The low levels of He₄H₂⁹⁺ as a piece of the body-centred cubic lattice

Nuclei 1–6, of charges 2, 2, 1, 1, 2, 2, are fixed at (0,0,0), (0,0,2), (1,1,1), (1,1,3), (2,2,2) and (2,2,4), in units of 1.5/√3. An electron in ℝ³, at distances r₁, …, r₆ from them, has H = −½Δ − 2/r₁ − 2/r₂ − 1/r₃ − 1/r₄ − 2/r₅ − 2/r₆ in atomic units. Which levels lie below −3.92, and in what order?

Bounds are rounded outwards (lower ones down, upper ones up). Gaps come from the printed bounds.

The point group C₂h makes the sites within {1,6}, {2,5} and {3,4} equivalent. Its 4 symmetry sectors are named here by a function that belongs to each, about the centroid, (s) being the invariant one. The second level of (s) is called 2(s). One s orbital on each of the 6 sites spans 3×(s) and 3×(z), and the 18 p orbitals span 6×(s), 6×(z), 3×(x−y) and 3×(x²−y²).

The table gives the distances Rᵢⱼ and, from their unrounded values, the potential of the other charges Zⱼ and ⟨H⟩ (rounded up) in each nucleus's own 1s orbital.
site | to 1 | to 2 | to 3 | to 4 | to 5 | to 6 | Σ Zⱼ/Rᵢⱼ | 1s energy
1 | 0 | 1.73 | 1.5 | 2.87 | 3 | 4.24 | 3.31 | −5.29
2 | 1.73 | 0 | 1.5 | 1.5 | 2.45 | 3 | 3.97 | −5.95
3 | 1.5 | 1.5 | 0 | 1.73 | 1.5 | 2.87 | 5.27 | −5.21

By Birman–Schwinger, the levels below −(2.8)²/2 are as many as the eigenvalues above 2.8 of Σ ZᵢPᵢₙ/n, where Zᵢ is site i's charge and Pᵢₙ projects on its shell n of Sturmians (hydrogen orbitals with exponent 2.8) in the inner product of −½Δ + 3.92. Past shell N, replacing 1/n by 0 can only lower that count, and by 1/(N+1) only raise it. The larger count is finite once 10/(N+1) < 2.8, from N = 3 on. Interval arithmetic gives these numbers of levels in each sector, and of states in all:
N | (s) | (z) | (x−y) | others | states | time
2 | ≥0 | ≥0 | ≥0 | ≥0 | ≥0 | 8 ms
3 | 1–9 | 1–9 | 0–3 | 0–3 | 2–24 | 40 ms
4 | 1–4 | 2–4 | 0–1 | 0–1 | 3–10 | 50 ms
6 | 3 | 2–3 | 1 | 0 | 6–7 | 0.1 s
8 | 3 | 3 | 1 | 0 | 7 | 0.3 s
So exactly 7 states, not counting spin, lie below −3.92.

Moving the exponent from 2.8 until a count changes encloses each level E.
level | N=4 (0.3 s) | N=8 (0.8 s) | N=12 (6.9 s) | functions | last gap/(−E)
1(s) | [−7.10, −5.47] | [−6.48, −6.34] | [−6.437, −6.396] | 1092 | 0.6%
2(s) | [−6.69, −3.67] | [−5.39, −4.88] | [−5.26, −5.11] | 1092 | 3%
3(s) | [−5.49, −3.01] | [−4.75, −4.50] | [−4.683, −4.618] | 1092 | 1%
1(z) | [−6.97, −4.59] | [−6.09, −5.84] | [−6.023, −5.952] | 1092 | 1%
2(z) | [−6.69, −4.08] | [−5.48, −5.15] | [−5.386, −5.297] | 1092 | 2%
3(z) | [−5.14, −2.64] | [−4.52, −4.10] | [−4.424, −4.323] | 1092 | 2%
1(x−y) | [−4.40, −3.42] | [−4.199, −4.171] | [−4.1949, −4.1919] | 858 | 0.07%
Of 15 pairs of levels in different sectors, these columns order 3, 12 and 15. N = 12 proves 1(s) < 1(z) < 2(z) < 2(s) < 3(s) < 3(z) < 1(x−y).

The first excitation, to 1(z), costs between 0.373 and 0.485.

With all lengths times 0.5, N = 12 gives 1(s) in [−10.947, −10.932], 1(z) in [−9.128, −9.097], 2(z) in [−7.671, −7.648], 2(s) in [−6.875, −6.823], 3(s) in [−5.562, −5.541], 3(z) in [−4.756, −4.719] and 1(x−y) in [−6.3783, −6.3766]. So on the way 3(s) crosses 1(x−y) and 3(z) crosses 1(x−y).